Foreseeing from small pieces where a 2-RDM bound needs help: one B–H σ bond and one B≡N bond of iminoborane with its B–H3 bond stretched to 2.35 Å

Iminoborane (BH₂N, SMILES B=N), with its B–H3 bond stretched from 1.14 to 2.35 Å. It lies along z. Bond lengths in Å: B–N 1.24. We keep 8 electrons in 8 localized RHF/6-31G orbitals, and freeze the other 6. Filled in the mean field: 1 = σ(B–N), 2 = σ(B–H3), 3 = πx(B–N), 4 = πy(B–N). Empty: 5 = σ*(B–H3), 6 = πx*(B–N), 7 = πy*(B–N), 8 = σ*(B–N).

H = Σ h_pq E_pq + ½ Σ (pq|rs)(E_pq E_rs − δ_qr E_ps), where E_pq = a_p†a_q + b_p†b_q, and a and b annihilate up and down electrons. Our bounds are for this finite model, defined by these rounded integrals, with h_pq = h_qp, (pq|rs) = (qp|rs) = (rs|pq) and all others zero. Repulsion integrals under 15 were replaced by their mean field. All energies are in millihartree.
h11 = −4459, h22 = −2258, h33 = −3462, h44 = −3462, h55 = −2189, h66 = −2881, h77 = −2881, h88 = −2772, h12 = −10, h15 = 165, h18 = 415, h25 = −469, h28 = −150, h36 = 332, h47 = 332, h58 = −184
(11|11) = 779, (11|22) = 255, (11|33) = 574, (11|44) = 574, (11|55) = 276, (11|66) = 491, (11|77) = 491, (11|88) = 652, (22|22) = 426, (22|33) = 230, (22|44) = 230, (22|55) = 442, (22|66) = 300, (22|77) = 300, (22|88) = 284, (33|33) = 539, (33|44) = 492, (33|55) = 243, (33|66) = 448, (33|77) = 417, (33|88) = 506, (44|44) = 539, (44|55) = 243, (44|66) = 417, (44|77) = 448, (44|88) = 506, (55|55) = 484, (55|66) = 316, (55|77) = 316, (55|88) = 303, (66|66) = 464, (66|77) = 426, (66|88) = 474, (77|77) = 464, (77|88) = 474, (88|88) = 594
(13|13) = 85, (14|14) = 85, (16|16) = 26, (17|17) = 26, (18|18) = 129, (25|25) = 162, (26|26) = 27, (27|27) = 27, (28|28) = 16, (34|34) = 24, (36|36) = 118, (38|38) = 30, (47|47) = 118, (48|48) = 30, (56|56) = 28, (57|57) = 28, (67|67) = 19, (68|68) = 42, (78|78) = 42
(11|12) = −24, (11|15) = −51, (11|18) = −117, (11|25) = 93, (11|28) = 41, (11|36) = −79, (11|47) = −79, (11|58) = 28, (22|18) = 27, (22|25) = −17, (22|28) = −30, (22|36) = 52, (22|47) = 52, (22|58) = −28, (33|15) = −28, (33|18) = −88, (33|25) = 75, (33|28) = 29, (33|36) = −102, (33|47) = −88, (33|58) = 22, (44|15) = −28, (44|18) = −88, (44|25) = 75, (44|28) = 29, (44|36) = −88, (44|47) = −102, (44|58) = 22, (55|18) = 30, (55|25) = −32, (55|28) = −26, (55|36) = 56, (55|47) = 56, (55|58) = −31, (66|18) = −18, (66|25) = 106, (77|18) = −18, (77|25) = 106, (88|15) = −33, (88|18) = −79, (88|25) = 101, (88|28) = 27, (88|36) = −43, (88|47) = −43, (88|58) = 17
(12|18) = 18, (12|36) = 15, (12|47) = 15, (13|26) = 20, (13|56) = 17, (13|68) = 51, (14|27) = 20, (14|57) = 17, (14|78) = 51, (15|18) = 19, (15|36) = 16, (15|47) = 16, (16|38) = 26, (17|48) = 26, (18|25) = 15, (18|36) = 92, (18|47) = 92, (18|58) = −16, (25|36) = 25, (25|47) = 25, (26|56) = 27, (26|68) = 18, (27|57) = 27, (27|78) = 18, (34|67) = 15, (36|47) = 95, (56|68) = 17, (57|78) = 17

We want to raise a lower bound on the energy E of the lowest singlet. In a large molecule, trying every condition would be too slow. Can small pieces of it, as in the method of increments, tell us which to add? The variational 2-RDM (two-electron reduced density matrix) lower bound, or bootstrap, is a semidefinite program. Its unknowns are the one- and two-body moments (expectation values), and it minimizes ⟨H⟩ under conditions that the true state meets. The moments that it finds, the minimizer, need not be those of any state. They can be taken real, and averaged over spin rotations and the changes of orbitals' signs that leave H unchanged. We start with the sum rules ⟨N⟩ = 8, ⟨E_pq N⟩ = 8⟨E_pq⟩ and ⟨S²⟩ = 0, and with ⟨O†O⟩ ≥ 0 for every O that removes two electrons (the P condition), adds two (Q) or moves one (G). At each step we try several further conditions, and keep the cheapest that gains at least nine tenths as much as the best.

For orbital 1, say, α1 = a1†a1, β1 = b1†b1, α1′ = 1 − α1, n1 = E11, m1 = 2 − n1, S1 is its spin, and z1, s1 and d1 project on zero, single and double occupation. A configuration lists the number of electrons in each orbital. The upper bound comes from a trial state, here the lowest singlet eigenvector, at −16115.143. Its main configurations, with their weights rounded down, are 22220000 82.0%, 20222000 11.2%, 22110110 1.8%, 22020200 1.0%, 22200020 1.0%, 12120101 0.35%. Numbers are computed in floating point unless they are called proved. Proved bounds are rounded outwards. Unproved energies and gains can be off by 1 in their last digit, as we round them so that they add up. Working uses the printed numbers, an expectation value given without working uses the unrounded moments, and a 0 may be a small number rounded.

We group each empty orbital with the filled one with which it has the largest exchange integral (pq|pq), which gives {1,8}, {2,5}, {3,6} and {4,7}. A piece is a few of these groups, with the other orbitals frozen at their mean-field occupations. P, Q and G are exact for two electrons or two holes, so the error starts with pairs of groups. We compare them with the lowest singlet of each such piece that has two to four empty orbitals.
piece | filled orbitals | largest integral that excites both | gap
{1,2,5,8} | σ(B–N) and σ(B–H3) | (18|25) = 15 | 0.209
{1,3,6,8} | σ(B–N) and πx(B–N) | (18|36) = 92 | 0.632
{1,4,7,8} | σ(B–N) and πy(B–N) | (18|47) = 92 | 0.632
{2,3,5,6} | σ(B–H3) and πx(B–N) | (25|36) = 25 | 1.148
{2,4,5,7} | σ(B–H3) and πy(B–N) | (25|47) = 25 | 1.148
{3,4,6,7} | πx(B–N) and πy(B–N) | (36|47) = 95 | 1.578
If these errors simply added, the whole bound's would be 5.347.

Step 1. P, Q and G give −16129.113, which leaves a gap of 13.970. We show a few of the moments, rounded, in units of 10⁻⁴. We mostly pick ones that differ a lot from the trial state's, or that a test below depends on.
moment | meaning | trial state | minimizer
d6 | πx*(B–N) doubly occupied | 138 | 248
z3 | πx(B–N) empty | 137 | 215
m2n6 | holes in σ(B–H3) times electrons in πx*(B–N) | 155 | 708
m2n7 | holes in σ(B–H3) times electrons in πy*(B–N) | 155 | 708
m3n6 | holes in πx(B–N) times electrons in πx*(B–N) | 838 | 1245
S6·S7 | spin correlation of πx*(B–N) and πy*(B–N) | −6 | 85
E63² | a pair from πx(B–N) to πx*(B–N) | −2170 | −2590
Against the trial state, the minimizer changes the terms of H that move no electrons by +24.14. Among the others, it saves most on moving a pair from πx(B–N) to πx*(B–N) (−4.96), then a pair from πy(B–N) to πy*(B–N) (−4.96), then two electrons from πx(B–N) and πy(B–N) to πx*(B–N) and πy*(B–N) (−4.67).
With K = n5 + n6 + n7 + n8 electrons excited, ⟨K(K − 1)⟩/⟨K⟩ would be 1 for double excitations alone. It is 1.20 in the trial state and 1.90 in the minimizer, whose excitations come in larger bunches.

To find the numbered tests, we scan thousands of simple inequalities at the minimizer, and pick a few that it breaks, favouring short ones with a large estimated gain.

(1) X = α3′ + β3′ − α6 takes integer values, so X(X − 1) ≥ 0.
⟨½X(X − 1)⟩ = ⟨α6 + α3′β3′ − α3′α6 − β3′α6⟩ = 388 + 215 − 383 − 240 = −20, which is impossible. The trial state gives 4.8.

(2) W = S3·S6 − S6·S7 vanishes unless πx*(B–N) has an unpaired electron. If only orbital 3 has one too, W ≥ −¾, and if only 7 has, W ≥ −¼. If both have, W is 0 in the quartet and ±½√3 in the doublets. So, rounding down, W ≥ −⅞ s6.
⟨⅞ s6 + S3·S6 − S6·S7⟩ = ⅞(279) + (−215) − 85 ≈ −56, which is impossible. The trial state gives 54.

Erdahl's T1 condition is ⟨O†O + OO†⟩ ≥ 0 for any sum O of products of three annihilators. The three-body terms cancel. T2 is like T1, but for products of a creator followed by two annihilators. Braces limit O to some orbitals. Doublet or quartet limits O to that spin. We can ask that a few orbitals have a positive reduced density matrix, with only the electron numbers and spins that the other orbitals can complete. Its higher moments are new unknowns, shared with any other condition on those orbitals.
A condition's cost is its number of Lagrange multipliers: one for an equation or inequality, and r(r + 1)/2 for each spin block with r rows, which makes 6304 for P, Q and G. Its gain is the rise in the bound when we add it and solve again. Its gain in its piece is defined in the same way, for the piece made of its own orbitals, with the conditions kept so far that lie there.
condition | cost | gain in its piece | gain
T1 on {1,4,7,8} | 220 | 0.498 | 0.341
quartet T2 on {2,3,5,6} | 300 | 1.033 | 0.857
quartet T2 on {2,4,5,7} | 300 | 1.033 | 0.857
density matrix of {1,2,5,8} | 945 | 0.209 | 2.148
density matrix of {1,3,6,8} | 945 | 0.632 | 1.586
density matrix of {3,4,6,7} | 945 | 1.578 | 1.717
We keep the density matrix of {1,2,5,8}, and the gap falls to 11.822.

Step 2.
moment | meaning | trial state | minimizer
d7 | πy*(B–N) doubly occupied | 138 | 238
m2m3 | holes in σ(B–H3) times holes in πx(B–N) | 150 | 708
m2m4 | holes in σ(B–H3) times holes in πy(B–N) | 150 | 708
m3n6 | holes in πx(B–N) times electrons in πx*(B–N) | 838 | 1210
E73E64 | electrons from πx(B–N) to πy*(B–N) and from πy(B–N) to πx*(B–N) | 1368 | 2266
⟨K(K − 1)⟩/⟨K⟩ is 1.87, against 1.20 in the trial state.

The negative eigenvalues of the whole T1 matrix, over spin orbitals, add up to −3497 in those units, with most weight on products of the orbitals 256 (6%), 257 (6%), 236 (4%) and 247 (4%). Those of T2 add up to −16652, led by 2†25 (2%), 6†36 (2%), 7†47 (2%) and 3†25 (2%).

(3) This tests the amplitude for moving two electrons from πy(B–N) and πx*(B–N) to πx(B–N) and πy*(B–N) with the T1 operators u = b3a4a6, v = a3b3a7 and w = a3b4a6, writing (u,v) for ⟨u†v + vu†⟩.
(u,u) = ⟨β3α4α6 + β3′α4′α6′⟩ = ⟨α6 + β3′α4′ − β3′α6 − α4′α6⟩ = 379 + 82 − 230 − 135 = 96
(v,v) = ⟨α3β3α7 + α3′β3′α7′⟩ = ⟨α7 + α3′β3′ − α3′α7 − β3′α7⟩ = 379 + 214 − 135 − 85 = 373
(w,w) = ⟨α3β4α6 + α3′β4′α6′⟩ = ⟨α6 + α3′β4′ − α3′α6 − β4′α6⟩ = 379 + 82 − 375 − 85 = 1
(u,v) = ⟨−a3†a7†a6a4⟩ = 232
(u,w) = ⟨−a3†b4†b3a4⟩ = 46
(v,w) = ⟨a7†b3†b4a6⟩ = 38
For O = 3u − 2v − w, (O,O) = 9(96) + 4(373) + 1 − 12(232) − 6(46) + 4(38) = −551, which is impossible. The trial state gives 82.

(4) W = S4·S7 − S6·S7 vanishes unless πy*(B–N) has an unpaired electron. If only orbital 4 has one too, W ≥ −¾, and if only 6 has, W ≥ −¼. If both have, W is 0 in the quartet and ±½√3 in the doublets. So, rounding down, W ≥ −⅞ s7.
⟨⅞ s7 + S4·S7 − S6·S7⟩ = ⅞(281) + (−219) − 83 ≈ −56, which is impossible. The trial state gives 54.

T2′ extends T2 by letting each of its two squares add its own single annihilators, on any of the same orbitals, to O.
condition | cost | gain in its piece | gain
T1 on {1,2,5,8} | 220 | 0.000 | 0.000
T1 on {1,4,7,8} | 220 | 0.498 | 0.260
T1 on {2,3,5,6} | 220 | 1.033 | 0.703
quartet T2 on {3,4,6,7} | 300 | 0.090 | 1.082
density matrix of {1,3,6,8} | 945 | 0.632 | 1.652
density matrix of {3,4,6,7} | 945 | 1.578 | 1.560
T1 on {2,3,4,5,6,7} | 2695 | 3.894 | 2.765
T2′ on {2,4,5,7} | 2928 | 1.142 | 0.795
We keep T1 on {2,3,4,5,6,7}, and the gap falls to 9.057.

Step 3.
moment | meaning | trial state | minimizer
m2n6 | holes in σ(B–H3) times electrons in πx*(B–N) | 155 | 403
m2n7 | holes in σ(B–H3) times electrons in πy*(B–N) | 155 | 403
m3n5 | holes in πx(B–N) times electrons in σ*(B–H3) | 156 | 383
m4n5 | holes in πy(B–N) times electrons in σ*(B–H3) | 156 | 383
E73E64 | electrons from πx(B–N) to πy*(B–N) and from πy(B–N) to πx*(B–N) | 1368 | 1901
⟨K(K − 1)⟩/⟨K⟩ is 1.52, against 1.20 in the trial state.

(5) This tests the amplitude for moving two electrons from πx(B–N) and πx*(B–N) to σ(B–N) and σ*(B–N) with the T1 operators u = a1a5a8, v = a3a5a6 and w = a4a5a7.
(u,u) = ⟨α1α5α8 + α1′α5′α8′⟩ = ⟨α1′ − α1′α5 − α1′α8 + α5α8⟩ = 88 − 28 − 72 + 20 = 8
(v,v) = ⟨α3α5α6 + α3′α5′α6′⟩ = ⟨α3′ − α3′α5 − α3′α6 + α5α6⟩ = 353 − 98 − 337 + 91 = 9
(w,w) = ⟨α4α5α7 + α4′α5′α7′⟩ = ⟨α4′ − α4′α5 − α4′α7 + α5α7⟩ = 353 − 98 − 337 + 91 = 9
(u,v) = ⟨a1†a8†a6a3⟩ = −8
(u,w) = ⟨a1†a8†a7a4⟩ = −8
(v,w) = ⟨a4†a7†a6a3⟩ = −2
For O = 3u + 2v + 2w, (O,O) = 9(8) + 4(9) + 4(9) + 12(−8) + 12(−8) + 8(−2) = −64, which is impossible. The trial state gives 20.7.

From here on, if no candidate gains much, we also try T2′ on one or two pieces of three groups, which we pick by an estimate on the whole molecule.
condition | cost | gain in its piece | gain
quartet T2 on {1,3,6,8} | 300 | 0.498 | 0.027
quartet T2 on {2,3,5,6} | 300 | 1.033 | 0.000
density matrix of {1,3,6,8} | 945 | 0.632 | 0.970
density matrix of {1,4,7,8} | 945 | 0.632 | 0.970
T1 on {1,3,4,6,7,8} | 2695 | 2.762 | 0.748
T2′ on {2,4,5,7} | 2928 | 1.142 | 0.012
T2′ on {3,4,6,7} | 2928 | 1.115 | 0.094
quartet T2 on {1,2,3,5,6,8} | 4095 | 2.225 | 1.126
T2′ on {1,2,3,5,6,8} | 30201 | 2.997 | 2.075
T2′ on {1,3,4,6,7,8} | 30201 | 4.721 | 1.884
The last addition has cut the gain of T2′ on {2,4,5,7} from 0.795 to 0.012. We keep T2′ on {1,2,3,5,6,8}, and the gap falls to 6.982.

Step 4.
moment | meaning | trial state | minimizer
m2m4 | holes in σ(B–H3) times holes in πy(B–N) | 150 | 354
m2n7 | holes in σ(B–H3) times electrons in πy*(B–N) | 155 | 358
m4n5 | holes in πy(B–N) times electrons in σ*(B–H3) | 156 | 333
E63² | a pair from πx(B–N) to πx*(B–N) | −2170 | −2343
E73E64 | electrons from πx(B–N) to πy*(B–N) and from πy(B–N) to πx*(B–N) | 1368 | 1874
Against the trial state, the minimizer changes the terms of H that move no electrons by +13.32. Among the others, it saves most on moving two electrons from πx(B–N) and πy(B–N) to πx*(B–N) and πy*(B–N) (−5.63), then a pair from πx(B–N) to πx*(B–N) (−2.05), then two electrons from σ(B–N) and πy(B–N) to πy*(B–N) and σ*(B–N) (−1.91).

The negative eigenvalues of T1 add up to −675, led by 348 (12%), 148 (7%), 257 (7%) and 167 (6%). Those of T2 add up to −3037, led by 7†48 (4%), 7†38 (3%), 7†47 (3%) and 7†18 (3%).

condition | cost | gain in its piece | gain
T1 on {3,4,6,7} | 220 | 0.090 | 0.000
quartet T2 on {1,2,5,8} | 300 | 0.000 | 0.000
quartet T2 on {1,3,6,8} | 300 | 0.498 | 0.000
quartet T2 on {1,4,7,8} | 300 | 0.498 | 0.011
quartet T2 on {2,4,5,7} | 300 | 1.033 | 0.016
T2′ on {2,3,5,6} | 2928 | 1.142 | 0.000
quartet T2 on {1,2,4,5,7,8} | 4095 | 2.225 | 0.799
quartet T2 on {2,3,4,5,6,7} | 4095 | 0.068 | 0.022
T2′ on {1,2,4,5,7,8} | 30201 | 2.997 | 1.620
T2′ on {1,3,4,6,7,8} | 30201 | 4.721 | 0.859
We keep T2′ on {1,2,4,5,7,8}, and the gap falls to 5.362.

At one of the four steps, a condition with the largest gain in its piece also gained most in the whole. These four additions cost 64042. Leaving out each addition in turn would lose 0.030, 0.059, 1.620 and 1.620. For comparison, P, Q and G would leave 5.494 with all of T1 at a cost of 15792, or 1.077 with all of T2′ at a cost of 164856.

For the conditions that we kept, the Lagrange multipliers write H as a constant plus terms with nonnegative expectation values (a sum-of-squares certificate, too long to print). Rounding them and the trial state, checking in exact arithmetic and rounding the result outwards proves −16120.505 ≤ E ≤ −16115.142.
Evaluating the certificate in the trial state shows where the remaining gap is, rounded so as to add up: 0.195 in P, 0.299 in Q, 2.131 in G, 0.046 in the density matrix of {1,2,5,8}, 0.099 in T1 on {2,3,4,5,6,7}, 1.296 in T2′ on {1,2,3,5,6,8} and 1.296 in T2′ on {1,2,4,5,7,8}.